Spin conditions in density-matrix bounds: BeB, (5e, 8o)

The bond length is set to 1.72 Å. H is the Coulomb Hamiltonian of 5 electrons in the 8 natural orbitals of a CASSCF/6-31G solution, averaged equally over ⁴A₂ and ²B₁, with 2 inner orbitals (2 a₁) kept full. This finite model is defined by its integrals in double precision, and its lower bounds say nothing about the continuum.

Orbitals (C2v labels; main atomic weights):
1 (a₁): σ; B 2s 62%, Be 2s 25%
2 (a₁): nonbonding σ; Be 2s 34%, B 2p 32%, B 2s 31%
3 (b₁): π; B 2p 80%, Be 2p 20%
4 (b₂): π; B 2p 76%, Be 2p 24%
5 (a₁): mixed σ; B 2p 48%, Be 2s 29%
6 (b₁): π*; Be 2p 79%, B 2p 20%
7 (b₂): π*; Be 2p 75%, B 2p 24%
8 (a₁): σ*; Be 2p 69%, Be 2s 11%

The determinant Φ with occupations |21110000⟩ and unpaired spins up lies at −39.0865 hartree. E is H's lowest quartet eigenvalue, in millihartree (mEh) from there, and −E will be called the correlation energy. How much does each way of imposing the spin tighten the lower bound, and can the bounds order the quartet and the doublet of this H?

Energy bounds are rounded outwards (lower ones down, upper ones up). The gaps and percentages that follow come from the printed numbers.

⟨H⟩ is linear in the one- and two-electron density matrices (the moments), so its minimum under conditions that every state obeys is a lower bound, here certified in interval arithmetic. The minimizing moments are called the optimum. With annihilators a, occupations n = a†a and their total N, ⟨B†B⟩ ≥ 0 for any linear combination B of monomials aa (D), a†a† (Q) or a†a (G). For aaa (T1) or a†aa (T2), the three-electron terms cancel in ⟨B†B + BB†⟩ ≥ 0. T2′ is ⟨B†B + CC†⟩ ≥ 0, where C is of type a†aa and B adds single annihilators to it.

Full CI (144 ⁴A₂ functions) gives a state Ψ with the leading weights |21110000⟩ 0.899, |11111000⟩ 0.018, |20101010⟩ 0.012, |20011100⟩ 0.012, |21000110⟩ 0.0079, |10120010⟩ 0.0066 and occupations 1.924, 0.971, 0.973, 0.974, 0.060, 0.044, 0.042, 0.011. Another quartet lies only about 8.6 mEh higher, so an optimum may resemble a mixture of states more than Ψ. Ψ proves E ≤ −69.279 and is numerically exact, so a lower bound's gap to that is its own slack. The lowest doublet (²B₁, led by |22100000⟩ 0.746, |20102000⟩ 0.132) is at most −77.685 and the lowest sextet (⁶A₂, led by |11111000⟩ 0.965, |11101010⟩ 0.013) is at most 65.0.

With only ⟨X(N − 5)⟩ = 0, for X = 1 or a†a, every spin is admitted, so the doublet caps the bound at −77.685. ⟨X(S_z − 3/2)⟩ = 0 admits every S ≥ 3/2. ⟨S²⟩ = 15/4 on spin-averaged moments admits mixtures, such as 5/8 doublet and 3/8 sextet (5/8×3/4 + 3/8×35/4 = 15/4). Those trial states give 5/8×(−77.685) + 3/8×65.0 ≈ −24.2, which is above E, so this mixture does no harm. One can also fix ⟨S²⟩ together with any S_z of the quartet. In the top component, S_z = 3/2, which is Ψ's and has 4 ↑ and 1 ↓ electrons, ⟨S₋S₊⟩ = 15/4 − 3/2×5/2 = 0, so ⟨XS₊⟩ = 0 as well.

Lower bounds on E, with gaps over the correlation energy (– was not run):
imposed | moments | DQG | DQG+T1 | DQG+T1+T2′ | seconds | ⟨S²⟩ at DQG
no spin | 352 | −115.0 (66%) | −111.1 (60%) | −87.28 (26%) | 0.3/0.5/2.9 | 1.44
S², averaged | 352 | −100.1 (44%) | −94.4 (36%) | −75.40 (8.8%) | 0.3/0.6/3.4 | 3.75
S_z = 3/2 alone | 876 | −76.62 (11%) | −73.06 (5.5%) | – | 1.4/2.7 | 3.80
S², S_z = 1/2 | 876 | −97.0 (40%) | −92.3 (33%) | – | 1.2/2.4 | 3.75
S², S_z = 3/2, S₊ | 876 | −76.07 (9.8%) | −72.64 (4.9%) | −69.459 (0.26%) | 1.4/2.6/15 | 3.75

The top component closes 78% of the averaged DQG gap. In a true quartet, the projection theorem gives that component's n↑, n↓ = n/2 ± 2/5 ⟨s·S⟩ for an orbital with occupation n and spin s. At the DQG optima (uncertified):
orbital | n↑, n↓ in Ψ | top component | averaged n | averaged ⟨s·S⟩ | implied n↑, n↓
1 | 0.977, 0.947 | 0.977, 0.928 | 1.833 | 0.059 | 0.940, 0.893
2 | 0.948, 0.023 | 0.945, 0.026 | 1.036 | 1.114 | 0.964, 0.072
3 | 0.966, 0.007 | 0.895, 0.013 | 0.825 | 1.052 | 0.833, −0.008
4 | 0.967, 0.007 | 0.888, 0.013 | 0.815 | 1.037 | 0.822, −0.007
5 | 0.054, 0.006 | 0.206, 0.007 | 0.385 | 0.457 | 0.375, 0.010
6 | 0.042, 0.002 | 0.040, 0.003 | 0.043 | 0.014 | 0.027, 0.016
7 | 0.040, 0.002 | 0.039, 0.003 | 0.044 | 0.015 | 0.028, 0.016
8 | 0.006, 0.006 | 0.009, 0.006 | 0.019 | 0.001 | 0.010, 0.009
No quartet has n₃↓ = −0.008 or n₄↓ = −0.007.

With S_z = 3/2 alone, the DQG optimum breaks ⟨XS₊⟩ = 0 for X = a†₃↓a₃↑.
term of XS₊ | Ψ | that optimum
a†₁↑a†₃↓a₃↑a₁↓ | −0.001 | −0.001
a†₂↑a†₃↓a₃↑a₂↓ | 0.001 | 0.002
n₃↓ − n₃↑n₃↓ | 0.000 | 0.005
a†₃↓a†₄↑a₄↓a₃↑ | 0.000 | 0.005
a†₃↓a†₅↑a₅↓a₃↑ | 0.000 | 0.002
a†₃↓a†₆↑a₆↓a₃↑ | 0.000 | 0.000
a†₃↓a†₇↑a₇↓a₃↑ | 0.000 | 0.000
a†₃↓a†₈↑a₈↓a₃↑ | 0.000 | 0.001
sum | 0.000 | 0.014

Even in the top component, the DQG optimum violates T1, for example on orbitals 1 [σ], 4 [π] and 7 [π*]. For B = a₇↑a₄↑a₁↓ (braces are anticommutators), {B†, B} = n₁↓n₄↑n₇↑ + (1−n₁↓)(1−n₄↑)(1−n₇↑) = 1 − n₁↓ − n₄↑ − n₇↑ + n₁↓n₄↑ + n₁↓n₇↑ + n₄↑n₇↑ has the mean 0.001 in Ψ, but −0.009 in that optimum. Alone, this inequality gives E ≥ −75.97, closing 1.5% of the gap.

There too, the DQG optimum violates T2, for example on orbitals 4 [π] and 7 [π*]. For B = a†₄↓a₇↑a₄↑, {B†, B} = n₄↑(1−n₄↓)n₇↑ + (1−n₄↑)n₄↓(1−n₇↑) = n₄↓ − n₄↑n₄↓ + n₄↑n₇↑ − n₄↓n₇↑ has the mean 0.002 in Ψ, but −0.010 in that optimum. Alone, this inequality gives E ≥ −75.54, closing 7.8% of the gap.

With averaged moments, the DQG optimum violates T1, for example on orbitals 1 [σ] and 3, 4 [π]. Take B₁ = a₄↓a₃↑a₁↑ and B₂ = a₄↑a₃↓a₁↑.
rounded mean of | averaged Ψ | DQG
{B₁†, B₁} = n₁↑n₃↑n₄↓ + (1−n₁↑)(1−n₃↑)(1−n₄↓) = 1 − n₁↑ − n₃↑ − n₄↓ + n₁↑n₃↑ + n₁↑n₄↓ + n₃↑n₄↓ | 0.164 | 0.100
{B₂†, B₂} = n₁↑n₃↓n₄↑ + (1−n₁↑)(1−n₃↓)(1−n₄↑) | 0.164 | 0.100
{B₁†, B₂} = [n₁↑ + (1−n₁↑)]a†₃↑a†₄↓a₄↑a₃↓ = a†₃↑a†₄↓a₄↑a₃↓ | 0.155 | 0.113
In the last column the cross term's size exceeds the Cauchy–Schwarz limit √(0.100×0.100) = 0.100. For B = B₁ − B₂, ⟨B†B + BB†⟩ = 0.100 + 0.100 − 2×0.113 = −0.026, against 0.018 in the averaged Ψ.

The doublet is bounded with averaged moments and ⟨S²⟩ = 3/4. With the top component's bounds and the two trial energies, that encloses its height above the quartet.
conditions | doublet ≥ | at least | at most
DQG | −112.4 | −112.4 − (−69.279) = −43.121 | −77.685 − (−76.07) = −1.615
DQG+T1 | −108.6 | −108.6 − (−69.279) = −39.321 | −77.685 − (−72.64) = −5.045
DQG+T1+T2′ | −84.58 | −84.58 − (−69.279) = −15.301 | −77.685 − (−69.459) = −8.226
DQG proves that the doublet is the lower of the two in these orbitals, and the last rung pins the splitting to a width of 7.075, or 84% of the trial energies' difference.